Which excitation classes a density-matrix bound needs: singlet BeB⁺, (4e, 8o)

The bond length is set to 2.21 Å. H is the Coulomb Hamiltonian of 4 electrons in the 8 natural orbitals of a ¹A₁ CASSCF/6-31G solution, with 2 inner orbitals (2 a₁) kept full. This finite model is defined by its integrals in double precision, and its lower bounds say nothing about the continuum.

Orbitals (C2v labels; main atomic weights):
1 (a₁): σ; B 2s 60%, Be 2s 26%
2 (a₁): σ*; Be 2s 38%, B 2s 37%
3 (a₁): σ*; B 2p 52%, Be 2s 31%
4 (b₁), 5 (b₂): B 2pπ
6 (b₁), 7 (b₂): Be 2pπ
8 (a₁): σ*; Be 2p 76%, B 2p 12%

The determinant Φ with occupations |22000000⟩ lies at −38.8395 hartree. E is H's lowest singlet eigenvalue, in millihartree (mEh) from there, and −E will be called the correlation energy. If operators are sorted by whether each index is filled or empty in Φ, which classes tighten the lower bound?

Energy bounds are rounded outwards (lower ones down, upper ones up). The gaps and percentages that follow come from the printed numbers.

⟨H⟩ is linear in the one- and two-electron density matrices (the moments), so its minimum under conditions that every state obeys is a lower bound, here certified in interval arithmetic. The minimizing moments are called the optimum. With annihilators a, occupations n = a†a and their total N, ⟨B†B⟩ ≥ 0 for any linear combination B of monomials aa (D), a†a† (Q) or a†a (G). For aaa (T1) or a†aa (T2), the three-electron terms cancel in ⟨B†B + BB†⟩ ≥ 0. The moments are spin-invariant, and obey the sum rules ⟨X(N − 4)⟩ = ⟨XS_z⟩ = 0 for X = 1 or a†a.

Full CI (104 ¹A₁ functions) gives a state Ψ with the leading weights |22000000⟩ 0.824, |20200000⟩ 0.078, |20020000⟩ 0.011, |20002000⟩ 0.011, |11010100⟩ 0.0092, |11001010⟩ 0.0092 and occupations 1.906, 1.729, 0.181, 0.062, 0.062, 0.023, 0.023, 0.012. Ψ proves E ≤ −98.833 and is numerically exact, so a lower bound's gap to that is its own slack. DQG gives E ≥ −109.39 in 0.3 s, a gap of 10.557 mEh, or 11% of the correlation energy.

Write o for an annihilator on the filled orbitals 1 and 2, and v for one on the empty 3, 4, 5, 6, 7 and 8. The column Φ has ⟨B†B⟩, or ⟨B†B + BB†⟩, in Φ for a monomial B on distinct spin orbitals. Moments are uncertified. Barring one class of monomials from the B of DQG gives:
class | monomials | Φ | E ≥ without it | factor on the gap
oo (D) | C(4,2) = 6 | 1 | −135.0 | ×3.43
ov (D) | 4×12 = 48 | 0 | −130.9 | ×3.04
vv (D) | C(12,2) = 66 | 0 | −157.3 | ×5.54
o†o† (Q) | C(4,2) = 6 | 0 | −111.74 | ×1.22
o†v† (Q) | 4×12 = 48 | 0 | −110.43 | ×1.10
v†v† (Q) | C(12,2) = 66 | 1 | −111.74 | ×1.22
o†o (G) | 4×4 = 16 | 0 | −160.1 | ×5.80
o†v (G) | 4×12 = 48 | 0 | −193.1 | ×8.93
v†o (G) | 12×4 = 48 | 1 | −167.5 | ×6.50
v†v (G) | 12×12 = 144 | 0 | −143.2 | ×4.20

Without vv, the optimum violates D, for example on orbitals 2, 3 [σ*]. Take B₁ = a₂↓a₂↑ and B₂ = a₃↓a₃↑.
rounded mean of | Ψ | optimum
B₁†B₁ = n₂↑n₂↓ | 0.842 | 0.632
B₂†B₂ = n₃↑n₃↓ | 0.086 | 0.049
B₁†B₂ = a†₂↑a†₂↓a₃↓a₃↑ | −0.261 | −0.266
In the last column the cross term's size exceeds the Cauchy–Schwarz limit √(0.632×0.049) = 0.176. For B = B₁ + 2B₂, ⟨B†B⟩ = 0.632 + 4×0.049 − 4×0.266 = −0.236, against 0.142 in Ψ.

Without o†v, the optimum violates G, for example on orbitals 1 [σ] and 2, 3, 8 [σ*]. Take B₁ = a†₃↑a₂↑, B₂ = a†₂↓a₃↓ and B₃ = a†₁↑a₈↑.
rounded mean of | Ψ | optimum
B₁†B₁ = n₂↑(1−n₃↑) = n₂↑ − n₂↑n₃↑ | 0.860 | 0.702
B₂†B₂ = (1−n₂↓)n₃↓ = n₃↓ − n₂↓n₃↓ | 0.086 | 0.107
B₃†B₃ = (1−n₁↑)n₈↑ = n₈↑ − n₁↑n₈↑ | 0.004 | 0.036
B₁†B₂ = a†₂↑a₃↑a†₂↓a₃↓ = a†₂↑a†₂↓a₃↓a₃↑ | −0.261 | −0.238
B₁†B₃ = a†₂↑a₃↑a†₁↑a₈↑ = −a†₁↑a†₂↑a₈↑a₃↑ | −0.036 | −0.122
B₂†B₃ = a†₃↓a₂↓a†₁↑a₈↑ = −a†₁↑a†₃↓a₈↑a₂↓ | 0.013 | −0.022
For B = B₁ + 2B₂ + 2B₃, the last column gives ⟨B†B⟩ = 0.702 + 4×0.107 + 4×0.036 − 4×0.238 − 4×0.122 − 8×0.022 = −0.342, against 0.136 in Ψ.

Now add one three-index class to DQG. An eigenvalue is the least value of a condition's mean square over B with coefficients of norm 1, here at the DQG optimum (– if above −10⁻⁵).
class | monomials | Φ | eigenvalue | E ≥ | gap closed
ooo (T1) | C(4,3) = 4 | 1 | – | −109.39 | 0%
oov (T1) | C(4,2)×12 = 72 | 0 | – | −109.39 | 0%
ovv (T1) | 4×C(12,2) = 264 | 0 | – | −109.39 | 0%
vvv (T1) | C(12,3) = 220 | 1 | – | −109.39 | 0%
o†oo (T2) | 4×C(4,2) = 24 | 0 | – | −109.39 | 0%
o†ov (T2) | 4×4×12 = 192 | 0 | −0.00099 | −109.34 | 0.5%
o†vv (T2) | 4×C(12,2) = 264 | 1 | – | −109.39 | 0%
v†oo (T2) | 12×C(4,2) = 72 | 1 | – | −109.39 | 0%
v†ov (T2) | 12×4×12 = 576 | 0 | −0.0061 | −108.30 | 10%
v†vv (T2) | 12×C(12,2) = 792 | 0 | −0.0043 | −108.98 | 3.9%

Within v†ov, the DQG optimum violates T2, for example on orbitals 2, 8 [σ*]. For B = a†₈↓a₈↑a₂↑ (braces are anticommutators), {B†, B} = n₂↑n₈↑(1−n₈↓) + (1−n₂↑)(1−n₈↑)n₈↓ = n₈↓ + n₂↑n₈↑ − n₂↑n₈↓ − n₈↑n₈↓ has the mean 0.0003 in Ψ, but −0.0018 in that optimum. Alone, this inequality gives E ≥ −109.21, closing 1.7% of the gap.

Two classes in the same B also bring their cross terms. The best six of the 21 pairs within T1 or T2:
pair | their separate shares | E ≥ | gap closed
o†ov with v†ov | 0.5% and 10% | −106.44 | 28%
o†vv with v†ov | 0% and 10% | −106.89 | 24%
v†ov with v†vv | 10% and 3.9% | −107.41 | 19%
o†oo with v†ov | 0% and 10% | −108.22 | 11%
v†oo with v†ov | 0% and 10% | −108.29 | 10%
o†ov with v†vv | 0.5% and 3.9% | −108.33 | 10%

Across o†ov and v†ov, the DQG optimum violates T2, for example on orbitals 1 [σ] and 2, 3 [σ*]. Take B₁ = a†₂↓a₃↑a₂↑ and B₂ = a†₃↓a₃↑a₁↑.
rounded mean of | Ψ | DQG
{B₁†, B₁} = n₂↑(1−n₂↓)n₃↑ + (1−n₂↑)n₂↓(1−n₃↑) = n₂↓ − n₂↑n₂↓ + n₂↑n₃↑ − n₂↓n₃↑ | 0.0224 | 0.0236
{B₂†, B₂} = n₁↑n₃↑(1−n₃↓) + (1−n₁↑)(1−n₃↑)n₃↓ | 0.0003 | −0.0009
{B₁†, B₂} = −[n₃↑ + (1−n₃↑)]a†₂↑a†₃↓a₂↓a₁↑ = −a†₂↑a†₃↓a₂↓a₁↑ | 0.0002 | 0.0094
The last column's −0.0009 for B₂ is already impossible, and the cross term makes it worse. For B = B₁ − 2B₂, ⟨B†B + BB†⟩ = 0.0236 − 4×0.0009 − 4×0.0094 = −0.0176, against 0.0228 in Ψ. Alone, this 2×2 block gives E ≥ −109.18, closing 2.0% of the gap.

Across o†vv and v†ov, the DQG optimum violates T2, for example on orbitals 1 [σ] and 2, 3, 8 [σ*]. Take B₁ = a†₁↓a₈↑a₃↑, B₂ = a†₈↓a₃↑a₁↑ and B₃ = a†₃↓a₃↑a₂↑.
rounded mean of | Ψ | DQG
{B₁†, B₁} = (1−n₁↓)n₃↑n₈↑ + n₁↓(1−n₃↑)(1−n₈↑) = n₁↓ − n₁↓n₃↑ − n₁↓n₈↑ + n₃↑n₈↑ | 0.8695 | 0.8553
{B₂†, B₂} = n₁↑n₃↑(1−n₈↓) + (1−n₁↑)(1−n₃↑)n₈↓ | 0.0825 | 0.0876
{B₃†, B₃} = n₂↑n₃↑(1−n₃↓) + (1−n₂↑)(1−n₃↑)n₃↓ | 0.0040 | 0.0021
{B₁†, B₂} = [n₃↑ + (1−n₃↑)]a†₈↑a†₈↓a₁↓a₁↑ = a†₈↑a†₈↓a₁↓a₁↑ | −0.0473 | −0.0673
{B₁†, B₃} = [n₃↑ + (1−n₃↑)]a†₃↓a†₈↑a₂↑a₁↓ = a†₃↓a†₈↑a₂↑a₁↓ | 0.0371 | 0.0416
{B₂†, B₃} = −[n₃↑ + (1−n₃↑)]a†₁↑a†₃↓a₈↓a₂↑ = −a†₁↑a†₃↓a₈↓a₂↑ | −0.0123 | −0.0148
For B = B₁ − 2B₂ − 16B₃, the last column gives ⟨B†B + BB†⟩ = 0.8553 + 4×0.0876 + 256×0.0021 + 4×0.0673 − 32×0.0416 − 64×0.0148 = −0.2659, against 0.4383 in Ψ. Alone, this 3×3 block gives E ≥ −109.37, closing 0.2% of the gap.

From the best pair, classes are added according to the eigenvalue that they expose at the last optimum.
added | eigenvalue | spin-adapted operators | E ≥ | gap over −E | DQG gap closed | seconds
o†ov, v†ov | −0.010 | 288 | −106.44 | 7.7% | 28% | 0.9
o†vv | −0.0046 | 390 | −104.77 | 6.0% | 44% | 1
o†oo | −0.012 | 400 | −101.92 | 3.1% | 71% | 1.0
v†oo | −0.0038 | 430 | −101.32 | 2.5% | 76% | 0.7
v†vv | −0.0018 | 736 | −99.148 | 0.32% | 97% | 2.2
ooo, oov, ovv, vvv | not calculated | 960 | −99.148 | 0.32% | 97% | 3.6

With 30% of the operators, o†ov and v†ov bring 29% of what all of T1 and T2 bring.